Which solvable potential comes closest to an algebraic well?

In the continuum in three dimensions, H = −∇² + V(r) (ħ = 1, mass ½), with V(r) = −50/(1 + r⁴). With n radial nodes, bound the levels (n = 0, ℓ = 1), (n = 1, ℓ = 0), (n = 0, ℓ = 2) and (n = 1, ℓ = 1) by pointwise comparison with solvable potentials. Errors, in brackets, are relative to the binding energy.

Bounds are rounded outwards (lower ones down, upper ones up); bounds on U − W may have an extra margin. Errors and the gap come from the printed numbers.

Let U be V plus the centrifugal term. If U − W ≥ c everywhere, min–max puts each level above c plus W's level, and U − W ≤ c puts it below. Each c is proved in interval arithmetic, for rounded parameters. Only some of the forms tried are listed. On each side the last is the best, leaving aside any that barely improves on a simpler one. Errors are measured from the middle of the node count's interval.

For n = 0, ℓ = 1, U = −50/(1 + r⁴) + 2/r², and a validated node count gives −27.279 < E < −27.278.
- The Coulomb form, W = s(s − 1)/r² − b/r, has the level −b²/(2n + 2s)². With s = 2 and b = 13: W = 2/r² − 13/r and U − W ≥ −22.61, tightest at r ≈ 0.61. Adding −(13/4)² ≈ −10.56 gives E ≥ −33.2 (22%).
- The Morse form, W = α²b²(e^(−2α(r − s)) − 2e^(−α(r − s))), has the level −α²(b − n − ½)² if b > n + ½, on the whole line, which only lowers it. With α = 2, s = 0.522 and b = 3.15: W = 39.69[e^(−4(r − 0.522)) − 2e^(−2(r − 0.522))] and U − W ≥ −0.11, tightest at r ≈ 0.31, 0.71 and ∞. Adding −(2·2.65)² ≈ −28.090 gives E ≥ −28.20 (3.4%).
- From below, the search found no gain from moving s away from 2 in the Coulomb form.
- The oscillator form, W = s(s − 1)/r² + b²r², has the level b(4n + 2s + 1). With s = 2 and b = 5: W = 2/r² + 25r² and U − W ≤ −49.99, tightest at r ≈ 0 and 1.0. Adding 5·5 ≈ 25.00 gives E ≤ −24.9 (8.7%).
- Pseudoharmonic, with s = 2.14 and b = 5.66: W = 2.4396/r² + 32.0356r² and U − W ≤ −56.605, tightest at r ≈ 0.40 and 0.85. Adding 5.66·5.28 ≈ 29.885 gives E ≤ −26.72 (2.0%).
The gap is 5.4%. This is how far the two best curves lie from U:
r | 0.27 | 0.44 | 0.65 | 0.88 | 1.2
probability inside r | 2% | 15% | 51% | 85% | 99%
Morse, below | 0.45 | 0.68 | 0.08 | 0.75 | 3.05
pseudoharmonic, above | 1.50 | 0.06 | 0.40 | 0.03 | 6.10

For n = 1, ℓ = 0, U = −50/(1 + r⁴), and a validated node count gives −16.68 < E < −16.67.
- Morse, with α = 1.8, s = 0.203 and b = 4.33: W = 60.746436[e^(−3.6(r − 0.203)) − 2e^(−1.8(r − 0.203))] and U − W ≥ −1.11, tightest at r ≈ 0, 0.77 and 4.3. Adding −(1.8·2.83)² ≈ −25.95 gives E ≥ −27.1 (63%).
- The Pöschl–Teller form, W = α²s(s − 1)/sinh²(αr) − α²b(b + 1) sech²(αr), has the level −α²(b − s − 2n)² if b > s + 2n. With α = 0.97, s = 1 and b = 7.62: W = −61.80245196 sech²(0.97r) and U − W ≥ −0.11, tightest at r ≈ 0.72 and 4.1. Adding −(0.97·4.62)² ≈ −20.08 gives E ≥ −20.2 (21%).
- Oscillator, with s = 1 and b = 5: W = 25r² and U − W ≤ −49.99, tightest at r ≈ 0 and 1.0. Adding 5·7 ≈ 35.00 gives E ≤ −14.9 (11%).
- Pseudoharmonic, with s = 1.02 and b = 5.14: W = 0.0204/r² + 26.4196r² and U − W ≤ −51.4, tightest at r ≈ 0.17 and 0.97. Adding 5.14·7.04 ≈ 36.19 gives E ≤ −15.2 (8.8%).
- Pöschl–Teller, with α = 0.53, s = 1.05 and b = 19.9: W = 0.01474725/sinh²(0.53r) − 116.829119 sech²(0.53r) and U − W ≤ 64.39, tightest at r ≈ 0.21 and 1.1. Adding −(0.53·16.85)² ≈ −79.75 gives E ≤ −15.3 (8.2%).

For n = 0, ℓ = 2, U = −50/(1 + r⁴) + 6/r², and a validated node count gives −16.976 < E < −16.975.
- Coulomb, with s = 3 and b = 24.6: W = 6/r² − 24.6/r and U − W ≥ −5.25, tightest at r ≈ 0.72. Adding −(24.6/6)² ≈ −16.81 gives E ≥ −22.1 (30%).
- Pöschl–Teller, with α = 1, s = 3 and b = 7.3: W = 6/sinh²(r) − 60.59 sech²(r) and U − W ≥ −0.08, tightest at r ≈ 0.72 and ∞. Adding −(1·4.3)² ≈ −18.49 gives E ≥ −18.6 (9.6%).
- Morse, with α = 2.3, s = 0.65 and b = 2.32: W = 28.472896[e^(−4.6(r − 0.65)) − 2e^(−2.3(r − 0.65))] and U − W ≥ −0.06, tightest at r ≈ 0.37, 0.78 and ∞. Adding −(2.3·1.82)² ≈ −17.523 gives E ≥ −17.59 (3.6%).
- Pseudoharmonic, with s = 3.08 and b = 5.63: W = 6.4064/r² + 31.6969r² and U − W ≤ −56.312, tightest at r ≈ 0.39 and 0.86. Adding 5.63·7.16 ≈ 40.311 gives E ≤ −16.00 (5.7%).
- Pöschl–Teller, with α = 0.86, s = 3.39 and b = 10.4: W = 5.99231316/sinh²(0.86r) − 87.686976 sech²(0.86r) and U − W ≤ 19.82, tightest at r ≈ 0.54 and 0.99. Adding −(0.86·7.01)² ≈ −36.344 gives E ≤ −16.52 (2.7%).

For n = 1, ℓ = 1, U = −50/(1 + r⁴) + 2/r², and a validated node count gives −8.393 < E < −8.392.
- Pöschl–Teller, with α = 1.1, s = 2 and b = 7.09: W = 2.42/sinh²(1.1r) − 69.403301 sech²(1.1r) and U − W ≥ −0.054, tightest at r ≈ 0.83 and 3.4. Adding −(1.1·3.09)² ≈ −11.553 gives E ≥ −11.61 (38%).
- Morse, with α = 2.3, s = 0.497 and b = 2.86: W = 43.270084[e^(−4.6(r − 0.497)) − 2e^(−2.3(r − 0.497))] and U − W ≥ −0.25, tightest at r ≈ 0.90 and 2.9. Adding −(2.3·1.36)² ≈ −9.784 gives E ≥ −10.04 (20%).
- Oscillator, with s = 2 and b = 5: W = 2/r² + 25r² and U − W ≤ −49.999, tightest at r ≈ 0 and 1.0. Adding 5·9 ≈ 45.000 gives E ≤ −4.99 (41%).
- Kratzer, with s = 4.56 and b = 66.8: W = 16.2336/r² − 66.8/r and U − W ≤ 30.127, tightest at r ≈ 0.45 and 1.4. Adding −(66.8/11.12)² ≈ −36.086 gives E ≤ −5.95 (29%).
- Pöschl–Teller, with α = 0.94, s = 2.23 and b = 8.35: W = 2.42362644/sinh²(0.94r) − 68.984861 sech²(0.94r) and U − W ≤ 7.56, tightest at r ≈ 0.37 and 1.2. Adding −(0.94·4.12)² ≈ −14.999 gives E ≤ −7.43 (11%).

By these comparisons, the step from (n = 0, ℓ = 2) up to (n = 1, ℓ = 0) is between −3.7 and 2.3, which leaves their order open.